Order of two Bloch levels at M in a square lattice with plane group p4

A particle in the infinite continuum has H = −∇² + V, with

V = 0.6 C₁ + C₂
C₁ = cos(2x + y) + cos(x − 2y)
C₂ = cos 2x cos 2y

Lengths are in units of a/2π and energies of (2πħ/a)²/2m, for a square of side a. Reciprocal vectors G = (h, j) have integer entries, and |G|² = h² + j².

At Bloch vector k = (1/2, 1/2), sector A is even under (x, y) → (−y, x). Sector B is odd under (−y, x). Bound their lowest levels, E_A and E_B, and Δ = E_B − E_A.

Bounds are rounded outwards (lower ones down, upper ones up), and each term in a sum's upper bound is rounded up. Percentages and bounds on Δ come from the printed numbers.

Term by term V ≥ −(0.6×2 + 1×1) = −2.2, and subdividing the cell proves V ≥ v = −1.81.

Sector A has symmetrized waves of kinetic energy 0.5, 2.5, 2.5, …, of which seven are needed.

function | kinetic energy t | mean square
f₁ = cos(x/2) cos(y/2) | 0.5 | 1/4
f₂ = cos(3x/2 + y/2) + cos(x/2 − 3y/2) | 2.5 | 1
f₃ = cos(3x/2) cos(3y/2) | 4.5 | 1/4
f₄ = cos(5x/2 + y/2) + cos(x/2 − 5y/2) | 6.5 | 1
f₅ = cos(5x/2 + 3y/2) + cos(3x/2 − 5y/2) | 8.5 | 1
f₆ = cos(5x/2 − 3y/2) + cos(3x/2 + 5y/2) | 8.5 | 1
f₇ = cos(5x/2) cos(5y/2) | 12.5 | 1/4

C₁f₁ = (1/4) f₂ + (1/2) f₃ + (1/4) f₄ + (1/4) f₅
C₂f₁ = (1/4) f₃ + (1/8) f₅ + (1/8) f₆ + (1/4) f₇
Vf₁ = 0.15 f₂ + 0.55 f₃ + 0.15 f₄ + 0.275 f₅ + 0.125 f₆ + 0.25 f₇

So f₁ has energy θ = 0.5, and squared couplings (after normalization) w₂ = 0.15²×4 = 0.09, w₃ = 0.55² = 0.3025, w₄ = 0.15²×4 = 0.09, w₅ = 0.275²×4 = 0.3025, w₆ = 0.125²×4 = 0.0625 and w₇ = 0.25² = 0.0625. Orthogonal to f₁, H ≥ t + v ≥ 2.5 − 1.81 = 0.69. By the Schur complement, any E below 0.69 with Σ w/(t + v − E) ≤ θ − E is a lower bound. At E = 0.13 the sum is 0.09/0.56 + 0.3025/2.56 + 0.09/4.56 + 0.365/6.56 + 0.0625/10.56 ≤ 0.161 + 0.119 + 0.020 + 0.056 + 0.006 = 0.362, and θ − E = 0.37, so E_A ≥ 0.13. Temple's inequality, with variance Σw = 0.91 and the second level at least 0.69, gives 0.5 − 0.91/0.19 ≥ −4.29. V averages 0 in f₃, so f₁ + u f₃ has energy (0.5 + 1.1 u + 4.5 u²)/(1 + u²), and u = −0.13 gives E_A ≤ 0.43.

Sector B starts at t = 0.5, 2.5, 2.5, …, of which seven are needed.

function | t | mean square
g₁ = sin(x/2) sin(y/2) | 0.5 | 1/4
g₂ = cos(3x/2 + y/2) − cos(x/2 − 3y/2) | 2.5 | 1
g₃ = sin(3x/2) sin(3y/2) | 4.5 | 1/4
g₄ = cos(5x/2 + y/2) − cos(x/2 − 5y/2) | 6.5 | 1
g₅ = cos(5x/2 + 3y/2) − cos(3x/2 − 5y/2) | 8.5 | 1
g₆ = cos(5x/2 − 3y/2) − cos(3x/2 + 5y/2) | 8.5 | 1
g₇ = sin(5x/2) sin(5y/2) | 12.5 | 1/4

C₁g₁ = −(1/4) g₂ − (1/2) g₃ + (1/4) g₄ − (1/4) g₅
C₂g₁ = (1/4) g₃ + (1/8) g₅ − (1/8) g₆ + (1/4) g₇
Vg₁ = −0.15 g₂ − 0.05 g₃ + 0.15 g₄ − 0.025 g₅ − 0.125 g₆ + 0.25 g₇

Here θ = 0.5, and w₂ = 0.15²×4 = 0.09, w₃ = 0.05² = 0.0025, w₄ = 0.15²×4 = 0.09, w₅ = 0.025²×4 = 0.0025, w₆ = 0.125²×4 = 0.0625 and w₇ = 0.25² = 0.0625. E must stay below 2.5 − 1.81 = 0.69. At E = 0.25 the sum is 0.09/0.44 + 0.0025/2.44 + 0.09/4.44 + 0.065/6.44 + 0.0625/10.44 ≤ 0.205 + 0.002 + 0.021 + 0.011 + 0.006 = 0.245, and θ − E = 0.25, so E_B ≥ 0.25. Temple's inequality, with variance Σw = 0.31, gives 0.5 − 0.31/0.19 ≥ −1.14. V averages 0 in g₂, so g₁ + u g₂ has energy (0.5 − 1.2 u + 10 u²)/(1 + 4 u²), and u = 0.073 gives E_B ≤ 0.46.

So far −0.18 ≤ Δ ≤ 0.33, which leaves the order open. Now let P project on a sector's n functions of least kinetic energy, listed above or not. Ritz's upper bound ignores the rest. Schur's lower bound keeps the couplings to them, but lowers V to −1.81 among them. Aronszajn's lowers W = V + 1.81 ≥ 0 to WP(PWP)⁻¹PW, and also bounds the second level, which Temple's inequality needs.

sector | n | Ritz (upper) | Schur | Aronszajn | Temple | (upper − best lower)/splitting | time
A | 1 | 0.50 | 0.13 | 0.18 | −4.29 | 295% | 3 ms
A | 3 | 0.46 | 0.25 | 0.27 | 0.05 | 175% | 3 ms
A | 8 | 0.3311 | 0.3229 | 0.3231 | 0.2880 | 7.4% | 4 ms
A | 19 | 0.32415 | 0.32401 | 0.32401 | 0.32259 | 0.13% | 4 ms
A | 43 | 0.32401959 | 0.32401957 | 0.32401957 | 0.32401931 | 1.8×10⁻⁵% | 7 ms
B | 1 | 0.50 | 0.25 | 0.27 | −1.14 | 212% | 3 ms
B | 3 | 0.456 | 0.423 | 0.424 | 0.310 | 30% | 3 ms
B | 8 | 0.4381 | 0.4313 | 0.4314 | 0.3855 | 6.2% | 4 ms
B | 19 | 0.432356 | 0.432343 | 0.432344 | 0.432120 | 0.011% | 4 ms
B | 43 | 0.43234483 | 0.43234482 | 0.43234482 | 0.43234479 | 9.2×10⁻⁶% | 8 ms

Hence 0.10832523 ≤ Δ ≤ 0.10832526, and A is lower. Among all the levels at this k (uncertified), E_A is band 1 and E_B is band 4.

First-order perturbation theory gives Δ = 0, missing the splitting. Second order gives 0.5 − 0.09/2 − 0.3025/4 − 0.09/6 − 0.365/8 − 0.0625/12 ≈ 0.31354 for A, which is provably too low, by about 9.7% of |Δ|. For B it gives 0.5 − 0.09/2 − 0.0025/4 − 0.09/6 − 0.065/8 − 0.0625/12 ≈ 0.42604, which is provably too low, by about 5.8% of |Δ|.

Against E_B ≈ 0.432345, at n = 8 the Ritz value, 0.438063, is 0.005718 too high and the Schur bound, 0.431370, is 0.000975 too low. The omitted part of the state has mean kinetic energy 13 and mean potential −0.1 (uncertified), where the bound assumes −1.81. Giving every omitted function the least of their kinetic energies, 12.5, makes the Schur bound 0.431255, which multiplies its error by 1.1. Using the floor −2.2 instead makes the Schur bound 0.431106, which multiplies its error by 1.3.